Which of P, Q, G, T1 and T2 are needed: 3 electrons in 6 orbitals of BeSi⁺ at 2.70 Å

BeSi⁺, with its nuclei 2.70 Å apart along z. We keep 3 electrons in 6 delocalized ROHF/cc-pVDZ orbitals of the doublet, named by their main parts, and freeze the other 14. Filled in the mean field: 1 = σ(Be–Si). Half filled: 2 = px(Si). Empty: 3 = pz(Be) − σ*(Be–Si), 4 = py(Be), 5 = px(Be), 6 = pz(Be) + σ*(Be–Si).

H = Σ h_pq E_pq + ½ Σ (pq|rs)(E_pq E_rs − δ_qr E_ps), where E_pq = a_p†a_q + b_p†b_q, and a and b annihilate up and down electrons. Our bounds are for this finite model, defined by these rounded integrals, with h_pq = h_qp, (pq|rs) = (qp|rs) = (rs|pq) and all others zero. All energies are in millihartree.
h11 = −1156, h22 = −970, h33 = −943, h44 = −889, h55 = −879, h66 = −837, h13 = −67, h16 = −38, h25 = −23, h36 = 22
(11|11) = 354, (11|22) = 236, (11|33) = 284, (11|44) = 325, (11|55) = 322, (11|66) = 320, (22|22) = 367, (22|33) = 229, (22|44) = 177, (22|55) = 188, (22|66) = 259, (33|33) = 290, (33|44) = 277, (33|55) = 277, (33|66) = 284, (44|44) = 370, (44|55) = 326, (44|66) = 285, (55|55) = 360, (55|66) = 285, (66|66) = 318
(12|12) = 10, (13|13) = 64, (14|14) = 57, (15|15) = 54, (16|16) = 52, (23|23) = 9, (24|24) = 1, (25|25) = 13, (26|26) = 11, (34|34) = 25, (35|35) = 26, (36|36) = 74, (45|45) = 19, (46|46) = 15, (56|56) = 15
(11|13) = 6, (11|16) = 53, (11|25) = 18, (11|36) = 20, (22|13) = 65, (22|16) = −18, (22|25) = −33, (22|36) = −69, (33|13) = −16, (33|16) = −2, (33|25) = 5, (33|36) = 24, (44|13) = −46, (44|16) = 51, (44|25) = 26, (44|36) = 55, (55|13) = −44, (55|16) = 48, (55|25) = 29, (55|36) = 52, (66|13) = 14, (66|16) = 26, (66|25) = 4, (66|36) = 4
(12|15) = 14, (12|23) = 8, (12|26) = −6, (12|35) = −5, (12|56) = 7, (13|16) = −3, (13|25) = −15, (13|36) = −59, (14|34) = −28, (14|46) = 17, (15|23) = 1, (15|26) = 3, (15|35) = −28, (15|56) = 16, (16|25) = 15, (16|36) = 17, (23|26) = −8, (23|56) = 4, (24|45) = 3, (25|36) = 20, (34|46) = 1, (35|56) = 1

We want the energy E of the lowest doublet to within 0.5. In which order should the standard conditions be added, and which make others redundant? The variational 2-RDM (two-electron reduced density matrix) lower bound, or bootstrap, is a semidefinite program. Its unknowns are the one- and two-body moments (expectation values), and it minimizes ⟨H⟩ under conditions that the true state meets. The moments that it finds, the minimizer, need not be those of any state. They can be taken real, and averaged over spin rotations and the changes of orbitals' signs that leave H unchanged. For an open shell, averaging over rotations makes the program smaller but the bound weaker. They obey the sum rules ⟨N⟩ = 3, ⟨E_pq N⟩ = 3⟨E_pq⟩ and ⟨S²⟩ = ¾. The usual conditions are ⟨O†O⟩ ≥ 0 for every O that removes two electrons (the P condition), adds two (Q) or moves one (G), and each splits into a singlet and a triplet block by the spin of O. We start with P alone. We leave aside doublet T2, which is by far the largest block. At each step we try several further conditions, and keep the cheapest that meets the target, or else the cheapest that gains at least three quarters as much as the best.

For orbital 1, say, α1 = a1†a1, β1 = b1†b1, α1′ = 1 − α1, n1 = E11, m1 = 2 − n1, q1 = n1 − 1, S1 is its spin, and z1, s1 and d1 project on zero, single and double occupation. A configuration lists the number of electrons in each orbital. The upper bound comes from a trial state, here the lowest doublet eigenvector, at −2494.593. Its main configurations, with their weights rounded down, are 210000 93.1%, 012000 2.3%, 010200 1.1%, 010020 0.94%, 111000 0.86%, 101010 0.49%. Numbers are computed in floating point unless they are called proved. Proved bounds are rounded outwards. Unproved energies and gains can be off by 1 in their last digit, as we round them so that they add up. Working uses the printed numbers, an expectation value given without working uses the unrounded moments, and a 0 may be a small number rounded.

Step 1. P alone gives −2565.731, which leaves a gap of 71.138. We show a few of the moments, rounded, in units of 10⁻³. We mostly pick ones that differ a lot from the trial state's, or that a test below depends on.
moment | meaning | trial state | minimizer
q2 | excess electrons in px(Si) | −9 | −262
s2 | px(Si) singly occupied | 989 | 728
z1 | σ(Be–Si) empty | 48 | 209
S1·S2 | spin correlation of σ(Be–Si) and px(Si) | 0 | 351
E61 | an electron from σ(Be–Si) to orbital 6 | −47 | −160
E31² | a pair from σ(Be–Si) to orbital 3 | −294 | −807
E61m1 | an electron from σ(Be–Si) to orbital 6, times holes in σ(Be–Si) | 4 | 361
Against the trial state, the minimizer changes the terms of H that move no electrons by +53.46. Among the others, it saves most on moving an electron from σ(Be–Si) to orbital 6 (−47.20), then a pair from σ(Be–Si) to orbital 3 (−32.84), then two electrons from σ(Be–Si) and orbital 6 to orbital 3 (−20.75).

To find the numbered tests, we scan thousands of simple inequalities at the minimizer, and pick a few that it breaks, favouring short ones with a large estimated gain.

(1) X = β1′ + β2 − α1′ takes integer values, so X(X − 1) ≥ 0.
⟨½X(X − 1)⟩ = ⟨α1′ − α1′β1′ − α1′β2 + β1′β2⟩ = 32 − 209 − 135 + (−100) = −412, which is impossible. The trial state gives 8.7.

(2) This tests the amplitude for moving an electron from σ(Be–Si) to orbital 6 with the G operators u = b1†a1 and v = b1†a6.
⟨u†u⟩ = ⟨α1β1′⟩ = ⟨β1′ − α1′β1′⟩ = 32 − 209 = −177, which is already impossible
⟨v†v⟩ = ⟨β1′α6⟩ = −17, which is already impossible
⟨u†v⟩ = ⟨a6†a1β1′⟩ = 181
For O = u − v, ⟨O†O⟩ = −177 + (−17) − 2(181) = −556, which is impossible. The trial state gives 7.8.

Erdahl's T1 condition is ⟨O†O + OO†⟩ ≥ 0 for any sum O of products of three annihilators. The three-body terms cancel. T2 is like T1, but for products of a creator followed by two annihilators. Doublet or quartet limits O to that spin.
A condition's cost is its number of Lagrange multipliers: one for an equation or inequality, and r(r + 1)/2 for each spin block with r rows, which makes 2034 for P, Q and G. Its least eigenvalue is that of its matrix at the current minimizer, in the moments' units, with a row for each distinct product of operators. Its gain is the rise in the bound when we add it and solve again.
condition | cost | least eigenvalue | gain
singlet Q | 231 | −350 | 35.003
triplet Q | 120 | −93 | 3.528
singlet G | 666 | −380 | 64.272
triplet G | 666 | −399 | 42.409
doublet T1 | 2485 | −446 | 56.163
quartet T1 | 210 | −105 | 4.353
quartet T2 | 4095 | −403 | 52.326
We keep singlet G, and the gap falls to 6.866.

Step 2. The unit is now 10⁻⁴.
moment | meaning | trial state | minimizer
d4 | py(Be) doubly occupied | 112 | 130
q2 | excess electrons in px(Si) | −89 | −532
s2 | px(Si) singly occupied | 9889 | 9459
z1 | σ(Be–Si) empty | 483 | 194
E31² | a pair from σ(Be–Si) to orbital 3 | −2942 | −3789

(3) W = S1·S4 − S2·S4 vanishes unless py(Be) has an unpaired electron. If only orbital 1 has one too, W ≥ −¾, and if only 2 has, W ≥ −¼. If both have, W is 0 in the quartet and ±½√3 in the doublets. So, rounding down, W ≥ −⅞ s4.
⟨⅞ s4 + S1·S4 − S2·S4⟩ = ⅞(−35) + (−19) − 30 ≈ −80, which is impossible. The trial state gives 0.

(4) This tests the amplitude for moving a pair from σ(Be–Si) to orbital 3 with the Q operators u = a1†b1†, v = a3†b3† and w = a4†b4†.
⟨u†u⟩ = ⟨α1′β1′⟩ = 194
⟨v†v⟩ = ⟨α3′β3′⟩ = ⟨1 − α3 − β3 + α3β3⟩ = 10000 − 570 − 570 + 426 = 9286
⟨w†w⟩ = ⟨α4′β4′⟩ = ⟨1 − α4 − β4 + α4β4⟩ = 10000 − 113 − 113 + 130 = 9904
⟨u†v⟩ = ⟨a3†b3†b1a1⟩ = −1895
⟨u†w⟩ = ⟨a4†b4†b1a1⟩ = −1063
⟨v†w⟩ = ⟨a4†b4†b3a3⟩ = 233
For O = 10u + 2v + w, ⟨O†O⟩ = 100(194) + 4(9286) + 9904 + 40(−1895) + 20(−1063) + 4(233) = −29680, which is impossible. The trial state gives 18040.

condition | cost | least eigenvalue | gain
singlet Q | 231 | −501 | 1.545
triplet Q | 120 | 245 | 0.000
triplet G | 666 | −155 | 2.511
doublet T1 | 2485 | −533 | 2.300
quartet T1 | 210 | 137 | 0.000
quartet T2 | 4095 | −195 | 3.692
The last addition has cut the gain of triplet Q from 3.528 to 0.000. We keep quartet T2, and the gap falls to 3.174.

Step 3.
moment | meaning | trial state | minimizer
q2 | excess electrons in px(Si) | −89 | −577
s2 | px(Si) singly occupied | 9889 | 9405
m1q2 | holes in σ(Be–Si) times excess electrons in px(Si) | −56 | −593
E31 | an electron from σ(Be–Si) to orbital 3 | −547 | −408
E63 | an electron from orbital 3 to orbital 6 | 14 | −144

condition | cost | least eigenvalue | gain
singlet Q | 231 | −159 | 0.445
triplet Q | 120 | 227 | 0.000
triplet G | 666 | −6.2 | 0.048
doublet T1 | 2485 | −219 | 0.916
quartet T1 | 210 | 140 | 0.000
We keep doublet T1, and the gap falls to 2.258.

In one more step we solve with 4 conditions, but the one that we would keep narrows the gap by under 1%. We stop without it.

The bound falls short of the target.

T2′ extends T2 by letting each of its two squares add its own single annihilators, on any of the same orbitals, to O.
We are left with singlet P, triplet P, singlet G, quartet T2 and doublet T1, which cost 7597 and leave 2.258. For comparison, P, Q and G leave 4.163, and all nine blocks leave 2.257. Adding all of T2′ to those, at a cost of 30201, would leave 0.122.

For the member of the multiplet with Sz = S, which S₊ annihilates, instead of the average over rotations, P, Q and G alone would cost 5772 and leave an energy gap of 0.567.

For the conditions that we kept, the Lagrange multipliers write H as a constant plus terms with nonnegative expectation values (a sum-of-squares certificate, too long to print). Rounding them and the trial state, checking in exact arithmetic and rounding the result outwards proves −2496.851 ≤ E ≤ −2494.592.
Evaluating the certificate in the trial state shows where the remaining gap is, rounded so as to add up: 0.244 in singlet P, 0.091 in triplet P, 0.923 in singlet G, 0.505 in quartet T2 and 0.495 in doublet T1.